Densest packings on the stretched diamond lattice that avoid given separations

The infinite stretched diamond lattice has sites (0,0,0), (1,1,1), repeated with periods (2,2,0), (2,−2,0) and (2,0,2), with metric R² = x² + y² + 3z². Each site has an occupation n = 0 or 1. Pairs fall into symmetry classes, and no two particles may form a pair of an excluded class.

class | R² | example | pairs per site
1 | 5 | (0,0,0) to (1,1,1) | 2
2 | 8 | (0,0,0) to (2,2,0) | 2
3 | 13 | (0,0,0) to (−3,1,1) | 4
4 | 16 | (0,0,0) to (2,0,2), Δz = ±2 | 4
4′ | 16 | (0,0,0) to (4,0,0), Δz = 0 | 2
5 | 21 | (0,0,0) to (3,3,1) | 2
6 | 29 | (0,0,0) to (5,1,1), Δz = ±1 | 4
6′ | 29 | (0,0,0) to (−1,1,3), Δz = ±3 | 2

Bound the greatest density θ of this hard-core gas, over all configurations, when the excluded classes are {1, 2, 3, 4, 4′}, {1, 2, 3, 4, 4′, 5}, {1, 2, 3, 4, 4′, 5, 6} or {1, 2, 3, 4, 4′, 5, 6, 6′}.

An inequality that holds in every state of a small cluster can be averaged over all the cluster's symmetry images. That makes it a linear constraint on θ = ⟨n⟩ in any configuration, periodic or not. Below, a, b, c, … are the values on a cluster's sites, in order, and brackets give the classes of their pairs.

Excluding {1, 2, 3, 4, 4′}.
On the pair a (0,0,0), b (1,1,1) [excluded], ⟨(1−a)(1−b)⟩ = 1 − 2θ ≥ 0. Hence θ ≤ 1/2.
On the triangle a (0,0,0), b (2,2,0), c (1,1,1) [all pairs excluded], only one particle fits, so 1 − 3θ ≥ 0. Hence θ ≤ 1/3.
On a (1,−1,−1), b (3,1,−1), c (2,−2,0), d (0,0,0), e (4,0,0), f (2,2,0), g (3,−1,1), k (1,1,1) [all pairs excluded], only one particle fits, so 1 − 8θ ≥ 0. Hence θ ≤ 1/8.
With particles only at (0,0,0), (3,3,1), with periods (2,4,−2), (−2,4,2), (6,0,2) (16-site cell, space group C2/c), θ = 1/8 is attained.

Excluding {1, 2, 3, 4, 4′, 5}.
On a (1,−1,−1), b (−1,1,−1), c (3,1,−1), d (−2,−2,0), e (2,−2,0), f (0,0,0), g (4,0,0), k (−2,2,0), l (2,2,0), m (1,−3,1), o (−1,−1,1), p (3,−1,1), r (1,1,1), s (−1,3,1), t (3,3,1), u (0,−2,2), v (2,0,2), w (0,2,2), add these lines, whose means follow the arrows:
  d + t − 4(a + e + f + g + l + m + o + p + r + v) → −38θ
  4(go + lm) − (dp + ds + et + kt) − 2(ck + su) → 0, in a further class 6, with R² = 29
  4av − 4bw → 0, in a further class 6′, with R² = 29
  4(bm + gw) + 2(as + cm + gu + kv) − (at + dv) − 2(cs + ku) − 5(bt + dw) → 0, in a further class 7, with R² = 32
  ek + ps − (dl + ot) → 0, in a further class 7′, with R² = 32
Over 93 allowed states the least sum is −4, so 2 − 19θ ≥ 0. Hence θ ≤ 2/19.
With particles only where 2x − y ≡ 0 mod 10 (10-site cell, space group I-4), θ = 1/10, which is 1/190 short.

Excluding {1, 2, 3, 4, 4′, 5, 6}.
On a (2,0,−2), b (0,2,−2), c (1,−1,−1), d (−1,1,−1), e (3,1,−1), f (1,3,−1), g (2,−2,0), k (0,0,0), l (4,0,0), m (−2,2,0), o (2,2,0), p (0,4,0), r (−1,−1,1), s (1,1,1), add:
  −(g + l + m + p) − 2(c + d + e + f + k + o + r + s) → −20θ
  2(er + fr) − (am + ap + bg + bl) → 0, in class 7
Over 29 allowed states the least sum is −2, so 1 − 10θ ≥ 0. Hence θ ≤ 1/10.
With the same packing, θ = 1/10 is attained.

Excluding {1, 2, 3, 4, 4′, 5, 6, 6′}. The bound θ ≤ 1/10 still holds.
With the same packing, θ = 1/10 is attained.

excluded classes | sites in the largest cluster that the bound uses | upper bound | packing's density | gap relative to that density
{1, 2, 3, 4, 4′} | 8 | 1/8 | 1/8 | 0
{1, 2, 3, 4, 4′, 5} | 18 | 2/19 | 1/10 | 5.3%
{1, 2, 3, 4, 4′, 5, 6} | 14 | 1/10 | 1/10 | 0
{1, 2, 3, 4, 4′, 5, 6, 6′} | 14 | 1/10 | 1/10 | 0